Lower bounds from spin-reflection positivity for an 11-site piece of the triangular lattice in the attractive Hubbard model

The sites, with one orbital each, lie on a triangular grid:

   1   2   3
 4   5   6   7   8
       9  10  11

The 20 nearest-neighbour bonds are 1–2–3, 4–5–6–7–8, 9–10–11, 1–4, 1–5, 2–5, 2–6, 3–6, 3–7, 5–9, 6–9, 6–10, 7–10, 7–11 and 8–11. The Hamiltonian is H = −Σ tᵢⱼhᵢⱼ + U Σ nᵢ↑nᵢ↓, where hᵢⱼ = Σσ (c†ᵢσ cⱼσ + h.c.) hops along a bond. The hopping tᵢⱼ is 0.3 on 2–3 and 9–10, and 1 on the other bonds, with U = −1.

E(N) is the lowest energy of this finite lattice model with N electrons. We certify E(10) and its even neighbours.

Bounds are rounded outwards (lower ones down, upper ones up), unless marked ≈. Differences and percentages come from the printed numbers.

Every multiplet of 10 electrons has a state with five of each spin. Its amplitudes form a 462×462 matrix W, indexed by the up and down occupations a and b. H acts as L(W) = TW + WT + D∘W, where T is the one-body operator for five spinless fermions, ∘ multiplies entries and D(a, b) = −a·b. So D is minus a Gram matrix.

Replacing a Hermitian W by |W| can't raise that term and changes no other, so some lowest state has W₀ ⪰ 0 (Lieb). If W ≻ 0 and L(W) ⪰ eW, then E(10) tr(W₀W) = tr(W₀L(W)) ≥ e tr(W₀W). This matrix form of Barta's bound needs only 462×462 factorizations for 213,444 amplitudes. The one-electron levels are −3.801, −2.638, −1.161, −0.507, 0.059, 0.082, 1.151, 1.225, 1.639, 1.860 and 2.091. W = 1 has L(W) = 2T − 5, so the lowest five give e ≈ 2×(−8.048) − 5 = −21.096. The best determinant found gives −18.58322 and a converged Lanczos vector −18.73405. Errors below are measured from the latter, as shares of the correlation energy between the two, 0.15083.

The matrix exp(−βT) is a number-projected BCS state, and multiplying its entries by exp(−gD), a Gutzwiller factor, keeps it positive. With tr W² = 1 and δ = 10⁻⁷ added to the diagonal, the largest e and the Rayleigh quotient bracket E(10) (a dash is below −100):

β | g = 0 | g = 0.05 | g = 0.1 | g = 0.2 | g = 0.3
0.3 | [−19.65, −14.0] | [−19.69, −13.8] | [−19.73, −13.5] | [−19.9, −13.0] | [−19.9, −12.4]
0.5 | [−19.26, −16.4] | [−19.30, −16.3] | [−19.34, −16.1] | [−19.42, −15.6] | [−19.51, −15.1]
0.7 | [−27.7, −17.5] | [−19.10, −17.4] | [−19.12, −17.3] | [−19.20, −17.0] | [−19.29, −16.6]
1.5 | [–, −18.54] | [−40, −18.58] | [−21.6, −18.59] | [−18.92, −18.53] | [−19.00, −18.36]
3 | [–, −18.58] | [−55, −18.650] | [−39, −18.691] | [−37, −18.696] | [−36, −18.59]
10 | [–, −18.55] | [–, −18.62] | [–, −18.671] | [–, −18.686] | [–, −18.59]

The best lower bound here, at β = 1.5 and g = 0.2, errs by 123%, and the best upper bound, at β = 3 and g = 0.2, by 25%. The latter state's own lower bound is worse than that of W = 1. Lanczos vectors grown from W = 1 needn't be positive, so δ is tuned for their lower bounds.

steps | least eigenvalue of W | δ | E(10) ≥ | error | E(10) ≤ | error
4 | −0.05 | 0.1 | −19.78 | 693% | −16.084 | >1000%
8 | −0.01 | 0.1 | −19.12 | 256% | −18.516 | 145%
12 | −0.005 | 0.1 | −19.05 | 209% | −18.717 | 11%
16 | −8×10⁻⁴ | 0.03 | −19.15 | 276% | −18.7324 | 1.1%
24 | −10⁻⁴ | 0.001 | −18.764 | 20% | −18.73400 | 0.033%
32 | −2×10⁻⁵ | 3×10⁻⁴ | −18.749 | 9.9% | −18.73404 | 0.0066%

After 88 Lanczos steps, W's eigenvalues begin 0.730, 0.654, 0.109, 0.067 and 0.066. With δ = 10⁻⁷ it proves −18.73406 ≤ E(10) ≤ −18.73405, in 1.3 s. Other sectors go the same way.

N | size of W | free electrons | E(N) ≥ | E(N) ≤ | E(N) − E(N − 2)
4 | 55 | −12.878 | −13.3546 | −13.3545 | –
6 | 165 | −15.200 | −16.1919 | −16.1918 | [−2.8374, −2.8372]
8 | 330 | −16.214 | −17.8873 | −17.8872 | [−1.6955, −1.6953]
10 | 462 | −16.096 | −18.7341 | −18.7340 | [−0.8469, −0.8467]
12 | 462 | −15.932 | −19.5608 | −19.5607 | [−0.8268, −0.8266]
14 | 330 | −13.630 | −18.5323 | −18.5322 | [1.0284, 1.0286]

So at N = 10 the next pair costs 0.0199 to 0.0203 more than the last, against 0.046 for free electrons.